The hyperfine ground state of a donor with 25 nuclei

A spin 1/2, S₁, has H = Σ A S₁·I (model values, MHz) with 1 × ⁷⁵As (I = 3/2, A = 50), 6 × ²⁹Si (I = 1/2, A = 6), 6 × ²⁹Si (I = 1/2, A = 2) and 12 × ²⁹Si (I = 1/2, A = 1). Bound the lowest energy E₀.

Bounds are rounded outwards (lower ones down, upper ones up), term by term in the sums for δ. Errors come from the printed bounds.

E₀ is at least the sum of the minima of H's parts, and for spins a ≤ b a dot product lies between −a(b+1) and ab. Nucleus by nucleus, E₀ ≥ −50×(1/2)×(3/2 + 1) − 6×6×(1/2)×(1/2 + 1) − 6×2×(1/2)×(1/2 + 1) − 12×1×(1/2)×(1/2 + 1) = −107.5.

Call the groups' total spins S₂ to S₅. A star of bonds has no sign problem, so by Perron–Frobenius the ground state has each at its largest size, K = 3/2 for S₂, 6×1/2 = 3 for S₃, 6×1/2 = 3 for S₄ and 12×1/2 = 6 for S₅. Lieb–Mattis gives its total spin, S = |3/2 + 3 + 3 + 6 − 1/2| = 13. The collinear state gives E₀ ≤ −(1/2)×(50×3/2 + 6×3 + 2×3 + 1×6) = −52.5, and group by group E₀ ≥ −50×(1/2)×(3/2 + 1) − 6×(1/2)×(3 + 1) − 2×(1/2)×(3 + 1) − 1×(1/2)×(6 + 1) = −82.

Slice the couplings into nested layers, each with one coupling to a sum of spins S(…):
  44 S₁·S₂ ≥ −44×(1/2)×(3/2 + 1) = −55
  4 S₁·S(2,3) ≥ −4×(1/2)×(9/2 + 1) = −11
  S₁·S(2,3,4) ≥ −1×(1/2)×(15/2 + 1) = −4.25
  S₁·S(2,3,4,5) ≥ −1×(1/2)×(27/2 + 1) = −7.25
So E₀ ≥ −77.5.

For spin 1/2 and A > 0 the ground state has every group up and the central spin down, mixed with single flip-flops. Its energy is −ΣAK/2 − δ, where the secular equation reads δ = Σ A²K/(2ΣAK + 2δ − A). Here 2ΣAK = 210 and A²K = 50²×3/2 = 3750, 6²×3 = 108, 2²×3 = 12, 1²×6 = 6. The right side falls with δ, so upper and lower bounds alternate, starting from half the largest A:
  δ ≤ 25 gives δ ≥ 3750/210 + 108/254 + 12/258 + 6/259 ≥ 17.85 + 0.42 + 0.04 + 0.02 = 18.33
  δ ≥ 18.33 gives δ ≤ 3750/196.66 + 108/240.66 + 12/244.66 + 6/245.66 ≤ 19.07 + 0.45 + 0.05 + 0.03 = 19.6
  δ ≤ 19.6 gives δ ≥ 3750/199.2 + 108/243.2 + 12/247.2 + 6/248.2 ≥ 18.825 + 0.444 + 0.048 + 0.024 = 19.341
  δ ≥ 19.341 gives δ ≤ 3750/198.682 + 108/242.682 + 12/246.682 + 6/247.682 ≤ 18.875 + 0.446 + 0.049 + 0.025 = 19.395
So E₀ ≥ −(210/4 + 19.395) = −71.895, and E₀ ≤ −71.841.

From above, couple spins of sizes a and b to c (a ⊗ b → c), step by step. In a coupled state Sᵢ acts as gᵢS(X) (projection theorem), with g = 1 at first. Joining X to Y adds the energy G times the product S(X)·S(Y), where G = Σ A gᵢgⱼ over the bonds between them:
  Align S(3,4,5) to 12: g = 1/4 for spin 3 and 1/2 for spin 6.
  S₁ with S₂, 1/2 ⊗ 3/2 → 1: product (2 − 0.75 − 3.75)/2 = −1.25, G = 50, energy −62.5; g scales by (0.75 − 1.25)/2 = −1/4 and 5/4.
  S(1,2) with S(3,4,5), 1 ⊗ 12 → 13: product (182 − 2 − 156)/2 = 12, G = 6×(−1/4)×(1/4) + 2×(−1/4)×(1/4) + 1×(−1/4)×(1/2) = −0.625, energy −7.5.
So E₀ ≤ −62.5 − 7.5 = −70, with S = 13.

Diagonalizing 5 states certifies −71.884 ≤ E₀ ≤ −71.883 MHz. Measured from the upper end, and relative to the 19.383 that it gains below the collinear state, the errors are 184% for nuclei, 52% for groups, 29% for layers, 0.062% for δ's lower bound on E₀ and 9.7% for the coupled state. At total Sᶻ = 13, ⟨Sᶻ⟩ ≈ −0.337 for S₁, 1.341 for S₂, 2.997 for S₃, 3.000 for S₄ and 6.000 for S₅, which add up to it apart from rounding.